Local energies for the spin-3/2 XXZ model on a star with three arms

The bonds ⟨ij⟩ are 1–2, 1–3, 1–4. H = Σ J [SᵢˣSⱼˣ + SᵢʸSⱼʸ + Δ SᵢᶻSⱼᶻ], in the sector whose total Sᶻ is N below its maximum. Enclose the lowest eigenvalue E₀ for
  (a) N = 6; J = 4; Δ = 1/2
  (b) N = 6; J = 4; Δ = 1
  (c) N = 6; J = 4; Δ = −1/2

Bounds are rounded outwards (lower ones down, upper ones up). Percentages come from the rounded numbers as printed.

(a) Turn site 1 by π about z, which reverses the sign of the transverse terms (Marshall). Label each site by its number m of steps down from Sᶻ = 3/2, and write each coefficient as ψ times the root of the product of the binomial coefficients C(3, m). No off-diagonal element is positive, so by Perron–Frobenius some ground state is nonnegative and has every symmetry. Up to the site permutations (2 3 4) and (2 3), and flipping all spins, the amplitudes (with their weights) are ψ₁ on 3300 (6), ψ₂ on 3210 (108), ψ₃ on 3111 (54), ψ₄ on 2310 (108), ψ₅ on 2220 (162), ψ₆ on 2211 (486). The weight w counts the configurations that share an amplitude, times that product. H is symmetric for the squared norm Σ wψ², and ⟨H⟩ = Σ wψ(Hψ)/Σ wψ². On the amplitudes, H acts as
  (Hψ)₁ = −(9/2)ψ₁ − 36ψ₄
  (Hψ)₂ = −(9/2)ψ₂ − 6ψ₄ − 12ψ₅ − 18ψ₆
  (Hψ)₃ = −(9/2)ψ₃ − 36ψ₆
  (Hψ)₄ = −2ψ₁ − 6ψ₂ − (17/2)ψ₄ − 12ψ₅
  (Hψ)₅ = −8ψ₂ − 8ψ₄ − (1/2)ψ₅ − 12ψ₆
  (Hψ)₆ = −4ψ₂ − 4ψ₃ − 4ψ₅ − (33/2)ψ₆
The row sums are −81/2, −81/2, −81/2, −57/2, −57/2, −57/2, so E₀ ≥ −81/2 (Gershgorin).

For any positive ψ, the lowest level is a weighted average of the entry-by-entry ratios Hψ/ψ, as the overlap of ψ with that nonnegative ground state shows. So the least ratio is a lower bound (Barta), while ⟨H⟩ is an upper bound. ψ = (4, 4, 4, 3, 3, 3) gives Hψ = (−126, −126, −126, −187/2, −187/2, −187/2), with ratios of about −31.5, −31.5, −31.5, −31.17, −31.17, −31.17. The least gives E₀ ≥ −63/2 = −31.5, and ⟨H⟩ = (−3024 − 54432 − 27216 − 30294 − 45441 − 136323)/(96 + 1728 + 864 + 972 + 1458 + 4374) = −7065/226 ≤ −31.2610.

ψ = (19, 19, 19, 14, 14, 14) gives Hψ = (−1179/2, −1179/2, −1179/2, −439, −439, −439), with ratios of about −31.03, −31.03, −31.03, −31.36, −31.36, −31.36. The least gives E₀ ≥ −439/14 ≥ −31.3572, and ⟨H⟩ = (−67203 − 1209654 − 604827 − 663768 − 995652 − 2986956)/(2166 + 38988 + 19494 + 21168 + 31752 + 95256) = −7065/226 ≤ −31.2610.

ψ = (74, 74, 74, 55, 55, 55) gives Hψ = (−2313, −2313, −2313, −3439/2, −3439/2, −3439/2), with ratios of about −31.26, −31.26, −31.26, −31.26, −31.26, −31.26. The least gives E₀ ≥ −3439/110 ≥ −31.2637, and ⟨H⟩ = (−1026972 − 18485496 − 9242748 − 10213830 − 15320745 − 45962235)/(32856 + 591408 + 295704 + 326700 + 490050 + 1470150) ≤ −31.2616.

Hence −31.2637 ≤ E₀ ≤ −31.2616, a gap of 0.0078% of the trial energy's depth below the best unsymmetrized configuration (at −9/2). Numerically (uncertified) E₀ ≈ −31.26166, so the lower bound has 97% of the slack.

(b) Now
  (Hψ)₁ = −9ψ₁ − 36ψ₄
  (Hψ)₂ = −9ψ₂ − 6ψ₄ − 12ψ₅ − 18ψ₆
  (Hψ)₃ = −9ψ₃ − 36ψ₆
  (Hψ)₄ = −2ψ₁ − 6ψ₂ − 9ψ₄ − 12ψ₅
  (Hψ)₅ = −8ψ₂ − 8ψ₄ − ψ₅ − 12ψ₆
  (Hψ)₆ = −4ψ₂ − 4ψ₃ − 4ψ₅ − 17ψ₆
The row sums are −45, −45, −45, −29, −29, −29, so E₀ ≥ −45.

ψ = (3, 3, 3, 2, 2, 2) gives Hψ = (−99, −99, −99, −66, −66, −66), and the ratios are all equal, so E₀ = −33.

(c) Now
  (Hψ)₁ = (9/2)ψ₁ − 36ψ₄
  (Hψ)₂ = (9/2)ψ₂ − 6ψ₄ − 12ψ₅ − 18ψ₆
  (Hψ)₃ = (9/2)ψ₃ − 36ψ₆
  (Hψ)₄ = −2ψ₁ − 6ψ₂ − (15/2)ψ₄ − 12ψ₅
  (Hψ)₅ = −8ψ₂ − 8ψ₄ + (1/2)ψ₅ − 12ψ₆
  (Hψ)₆ = −4ψ₂ − 4ψ₃ − 4ψ₅ − (31/2)ψ₆
The row sums are −63/2, −63/2, −63/2, −55/2, −55/2, −55/2, so E₀ ≥ −63/2.

ψ = (6, 6, 6, 5, 5, 5) gives Hψ = (−153, −153, −153, −291/2, −291/2, −291/2), with ratios −25.5, −25.5, −25.5, −29.1, −29.1, −29.1. The least gives E₀ ≥ −291/10 = −29.1, and ⟨H⟩ = (−5508 − 99144 − 49572 − 78570 − 117855 − 353565)/(216 + 3888 + 1944 + 2700 + 4050 + 12150) = −621/22 ≤ −28.2272.

ψ = (11, 11, 11, 10, 10, 10) gives Hψ = (−621/2, −621/2, −621/2, −283, −283, −283), with ratios of about −28.23, −28.23, −28.23, −28.3, −28.3, −28.3. The least gives E₀ ≥ −283/10 = −28.3, and ⟨H⟩ = (−20493 − 368874 − 184437 − 305640 − 458460 − 1375380)/(726 + 13068 + 6534 + 10800 + 16200 + 48600) ≤ −28.2845.

ψ = (56, 56, 56, 51, 51, 51) gives Hψ = (−1584, −1584, −1584, −2885/2, −2885/2, −2885/2), with ratios of about −28.29, −28.29, −28.29, −28.28, −28.28, −28.28. The least gives E₀ ≥ −198/7 ≥ −28.2858, and ⟨H⟩ = (−532224 − 9580032 − 4790016 − 7945290 − 11917935 − 35753805)/(18816 + 338688 + 169344 + 280908 + 421362 + 1264086) ≤ −28.2846.

Hence −28.2858 ≤ E₀ ≤ −28.2846, a gap of 0.0042% of the trial energy's depth below the best unsymmetrized configuration (at 1/2). Numerically E₀ ≈ −28.28461, so the lower bound has over 99% of the slack.